⁷⁰Br in the f7/2–p3/2–p1/2–f5/2 shell model with pairing and quadrupole forces

⁷⁰Br is modelled as 15 protons and 15 neutrons outside an inert ⁴⁰Ca core, in the finite basis of the orbits 0f7/2, 1p3/2, 1p1/2 and 0f5/2 at ε = 0, 2.1, 4 and 6.5 MeV. They interact only through isovector pairing of time-reversed states, with G = 0.4 MeV (so that a J = 0 pair in one orbit gains (j + ½)G), and the force −0.12 MeV·(r₁r₂/b²)² P₂(cos θ₁₂) between distinct nucleons, for oscillator orbitals of length b. Bound the ground-state energy E, the lowest of 1.9×10⁷ levels.

Bounds are rounded outwards (lower ones down, upper ones up). Gaps come from the printed numbers, and each set of other percentages is rounded to sum to 100%, counting any unlisted rest.

Some diagonal elements of the interaction V, in MeV:
p1/2–p1/2, J = 0, 1: −0.40, 0
p1/2–f5/2, J = 2, 3: 0.07, −0.34 (T = 0) and −0.07, 0.34 (T = 1)
f5/2–f5/2, J = 0…5: −1.76, −0.36, −0.06, 0.23, 0.28, −0.20
Between J = 0 pairs in f7/2, p3/2, p1/2, f5/2, V ≈ [−2.18, −1.74, −0.80, −1.47; −1.74, −1.29, −1.25, −1.10; −0.80, −1.25, −0.40, −1.27; −1.47, −1.10, −1.27, −1.76].

Average over all determinants of protons (f7/2)⁸ (p3/2)⁴ (p1/2)² (f5/2)¹, neutrons (f7/2)⁸ (p3/2)⁴ (p1/2)² (f5/2)¹. Pair counts times means of the unrounded V, isospin 0 then 1, are 36·(−0.0643) + 84·0.0255 for f7/2–f7/2, 32·(−0.1080) + 96·0.1080 for f7/2–p3/2, 8·(−0.0116) + 24·0.0116 for f7/2–f5/2, 10·(−0.0972) + 18·0.0287 for p3/2–p3/2, 8·(−0.2430) + 24·0.2430 for p3/2–p1/2, 4·(−0.0240) + 12·0.0240 for p3/2–f5/2, 3·0 + 3·(−0.4000) for p1/2–p1/2, 2·(−0.1680) + 6·0.1680 for p1/2–f5/2 and (7/12)·(−0.0793) + (5/12)·0.0311 for f5/2–f5/2, with a mean of 0 for the other 64 pairs. With Σε = 45.8, this centroid gives E ≤ 55.79.

H is the sum over 435 pairs of V + (ε₁ + ε₂)/29, whose lowest eigenvalues, with their (J, T), are at least −5.200 (0, 1), −1.310 (1, 0), −1.163 (3, 0), −1.117 (2, 1), −1.078 (2, 0), −1.019 (1, 0), −0.810 (5, 0), −0.705 (4, 1), −0.663 (4, 0) and −0.577 (2, 1). So E ≥ 435·(−5.200) ≥ −2262.00. By Yang's bound one pair state holds at most 30·12/(2·40) = 9/2 pairs, so filling the multiplets gives E ≥ (27/2)·(−5.200) + (27/2)·(−1.310) + (63/2)·(−1.163) + (135/2)·(−1.117) + (45/2)·(−1.078) + (27/2)·(−1.019) + (99/2)·(−0.810) + (243/2)·(−0.705) + (81/2)·(−0.663) + (123/2)·(−0.577) ≥ −426.02.

Minimizing ⟨H⟩ over two-body density matrices that obey necessary conditions gives a lower bound. Coupled to good angular momentum, the matrix has 195 entries. D, Q and G require ⟨O†O⟩ ≥ 0 for O = aa, a†a† and a†a, and T1 and T2 require ⟨O†O + OO†⟩ ≥ 0 for a†a†a† and a†a†a, in blocks labelled by the rank and isospin of O. Where a row's optimum clearly violates a block not yet imposed, one is named.
conditions | blocks, largest size | E ≥ | gap | violated eigenvalue | time
D | 14, 8 | −2261.67 | 92229% | G(1, 0): −27 | 40 ms
DQ | 28, 8 | −155.55 | 8320% | G(1, 0): −2.9 | 0.1 s
DG | 30, 13 | 23.02 | 1206% | Q(2, 1): −0.16 | 0.2 s
DQG | 44, 13 | 36.17 | 682% | T2(5/2, 1/2): −0.17 | 0.2 s
+T1 | 63, 61 | 36.45 | 671% | T2(5/2, 1/2): −0.15 | 3 s
+T2 | 84, 183 | 43.69 | 382% | – | 47 s
From above, Hartree–Fock (0.6 s) gives 53.28. So 43.69 ≤ E ≤ 53.28 MeV, with the lower bound from the +T2 row, whose own certificate isn't printed. Gaps to that upper bound are shares of 2.51 MeV, the trial state's gain below the centroid, and include that state's own error.

In the trial state, the DQG certificate's squares make up its gap of 17.11 MeV (G 77%, Q 23%). Of its 16 G blocks, these matter most. Listed, from unrounded values, are the lowest eigenvalue at the DQ optimum, the MeV lost if the block is dropped, its squares' value in the trial state, and the main transitions in its leading square.
block | eigenvalue | loss | value | transitions
(1, 0) | −2.92 | 5.3 | 2.27 | 60% f7/2→f7/2, 27% f5/2→f5/2, 12% p3/2→p3/2
(0, 1) | 0.65 | 3.7 | 0.30 | 37% f5/2→f5/2, 29% f7/2→f7/2, 18% p1/2→p1/2
(3, 0) | −2.64 | 2.8 | 3.05 | 21% p3/2→f7/2, 19% p3/2→p3/2, 17% f7/2→f7/2
(2, 0) | −2.64 | 1.4 | 2.29 | 36% f5/2→f7/2, 23% p3/2→f7/2, 9% f7/2→p3/2
(1, 1) | −0.73 | 1.2 | 0.77 | 62% f5/2→f7/2, 18% f7/2→f7/2, 10% p1/2→p3/2
(2, 1) | −0.66 | 0.83 | 0.75 | 42% p3/2→f7/2, 14% f5/2→p1/2, 13% p1/2→p3/2
(4, 0) | −2.37 | 0.68 | 1.25 | 32% f5/2→p3/2, 31% p1/2→f7/2, 13% f5/2→f7/2
(5, 0) | −2.40 | 0.35 | 1.54 | 66% p3/2→f7/2, 19% f7/2→p3/2, 5% f5/2→f5/2

The orbits' occupations (uncertified), and the number of pairs in the fullest J = 0 isotriplet, with I the total spin:
optimum | f7/2 | p3/2 | p1/2 | f5/2 | pairs | ⟨I²⟩
DQ | 13.39 | 5.66 | 2.54 | 8.41 | 46.37 | −659.3
DQG | 14.62 | 5.77 | 2.79 | 6.82 | 5.37 | 0.1
+T1 | 14.31 | 5.69 | 2.84 | 7.16 | 5.53 | 0.1
+T2 | 15.14 | 6.31 | 3.00 | 5.55 | 4.22 | 2.4
Hartree–Fock | 15.55 | 6.30 | 2.98 | 5.16 | 2.84 | 24.7

With ⟨H⟩ ≤ 53.28 added, the last rung proves that the lowest state has, on average, 12.03 to 16.00 nucleons in f7/2, 2.91 to 8.00 in p3/2, 0.08 to 4.00 in p1/2 and 2.01 to 9.68 in f5/2.